How much charge puts NeH¹⁰⁺'s 1sσ level at −50?

An electron in ℝ³ has H = −½Δ − λ(10/r_A + 1/r_B) in atomic units, with A and B fixed 0.4 apart. 1sσ is the lowest level with axial angular momentum 0. We enclose the coupling λ at which its energy is −50.

Bounds are rounded outwards (lower ones down, upper ones up), and the denominator ⟨P·WP⟩ is rounded down. Gaps come from the printed bounds.

Put ξ = (r_A+r_B)/0.4, η = (r_B−r_A)/0.4 and ψ = e^(−2ξ)P(ξ,η). Times 2r_Ar_B, the equation becomes LP = λWP, with W = 4.4ξ + 3.6η ≥ 0.8 and
LP = −(ξ²−1)(P_ξξ − 4P_ξ) − 2ξ(P_ξ − 2P) − (1−η²)(P_ηη − 4P) + 2ηP_η.
L is symmetric for the weight e^(−4ξ), under which ξ and η are independent, with ⟨ξ⟩ = 5/4, ⟨ξ²⟩ = 13/8, ⟨η²⟩ = 1/3, ⟨η⁴⟩ = 1/5, ⟨η⁶⟩ = 1/7, ⟨η⁸⟩ = 1/9, ⟨η¹⁰⟩ = 1/11 and ⟨η¹²⟩ = 1/13.

λ is the lowest eigenvalue of this problem, and Temple's bound needs a floor ρ under the second. The values of 1/λ are the eigenvalues of the attraction relative to −½Δ + 50. For one charge Z they are (1/10)Z times 1 (once), 1/2, 1/3, …, from hydrogen's levels at m = 0. By Weyl's inequality, the sum's second is at most A's second plus B's first. So 1/λ₂ ≤ (1)(1/2) + (1/10)(1), and ρ = 5/3 will do. Adding the two top ones already gives λ ≥ 10/11.

L acts as
L(1) = 4 + 4ξ − 4η²,
L(η) = 6η + 4ξη − 4η³,
L(η²) = −2 + 10η² + 4ξη² − 4η⁴,
L(η³) = −6η + 16η³ + 4ξη³ − 4η⁵,
L(η⁴) = −12η² + 24η⁴ + 4ξη⁴ − 4η⁶,
so P = 2 + 4η + 4η² + 3η³ + η⁴ has LP = 8ξ + 6η + 16ξη + 20η² + 16ξη² + 32η³ + 12ξη³ + 8η⁴ + 4ξη⁴ − 12η⁵ − 4η⁶ and WP = 8.8ξ + 7.2η + 17.6ξη + 14.4η² + 17.6ξη² + 14.4η³ + 13.2ξη³ + 10.8η⁴ + 4.4ξη⁴ + 3.6η⁵.
Then ⟨P·LP⟩/⟨P·WP⟩ ≈ 207.655/212.772, the mean, is between 0.9759 and 0.976, so λ ≤ 0.976. The residual f = LP − 0.98WP is
−0.624ξ − 1.056η − 1.248ξη + 5.888η² − 1.248ξη² + 17.888η³ − 0.936ξη³ − 2.584η⁴ − 0.312ξη⁴ − 15.528η⁵ − 4η⁶.
Averaged over η, f² is about 4.612 − 5.792ξ + 2.532ξ², and its exact coefficients give ⟨f²⟩ ≤ 1.49. The variance is at most ⟨f²/W⟩/⟨P·WP⟩, and W ≥ 0.8 puts that under 1.49/(0.8×212.772) ≤ 0.00876. Temple's bound, mean − variance/(ρ − mean), is λ ≥ 0.9759 − 0.00876/(5/3 − 0.976) ≥ 0.963.

Goerisch's device recovers what W ≥ 0.8 wastes: for any polynomial w, ⟨f²/W⟩ ≤ 2⟨fw⟩ − ⟨Ww²⟩ + ⟨(f−Ww)²⟩/0.8. From 1.87 at w = 0, the best w of degrees (0,1) in ξ and η gives 1.63 (λ ≥ 0.9648), (1,2) gives 1.25 (λ ≥ 0.9673), (1,4) gives 0.511 (λ ≥ 0.9724), (2,6) gives 0.387 (λ ≥ 0.9732) and (4,8) gives 0.381 (λ ≥ 0.9733).

At w = 0, dropping any term but the 2 from 2 + 4η + 4η² + 3η³ + η⁴ leaves only λ ≤ 1.11 without 4η, only λ ≤ 1.08 without 4η², [0.50, 1.01] without 3η³ and [0.881, 0.981] without η⁴.

Lehmann's method maximizes Temple's bound over all P of given degrees in ξ and η, still with ρ = 5/3. The small w has the same degrees as P, and the large w, which the gap refers to, one more in ξ and two more in η. Each row raises whichever degree turns out to help more.
degrees | λ ≥ (small w) | λ ≥ (large w) | λ ≤ | gap/λ | time
(0,0) | none | none | 1.394 | – | 2 ms
(0,1) | 0.369 | 0.888 | 1.067 | 18% | 3 ms
(0,2) | 0.903 | 0.957 | 0.989 | 3.3% | 4 ms
(0,3) | 0.9618 | 0.9714 | 0.9766 | 0.53% | 6 ms
(0,4) | 0.97270 | 0.97473 | 0.97539 | 0.068% | 9 ms
(0,5) | 0.97408 | 0.97515 | 0.97533 | 0.018% | 10 ms
(1,5) | 0.975149 | 0.975225 | 0.975259 | 0.0035% | 40 ms
(1,6) | 0.9752156 | 0.9752496 | 0.9752563 | 0.00069% | 50 ms
(2,6) | 0.9752503 | 0.9752539 | 0.9752553 | 0.00014% | 0.1 s

By scaling, charges 10 and 1 at the distance 0.4λ have the energy (−50)/λ². By the virial theorem, distance times energy falls as they part, so NeH¹⁰⁺ at 0.4 has 1sσ below (−50)/0.975256 ≤ −51.26.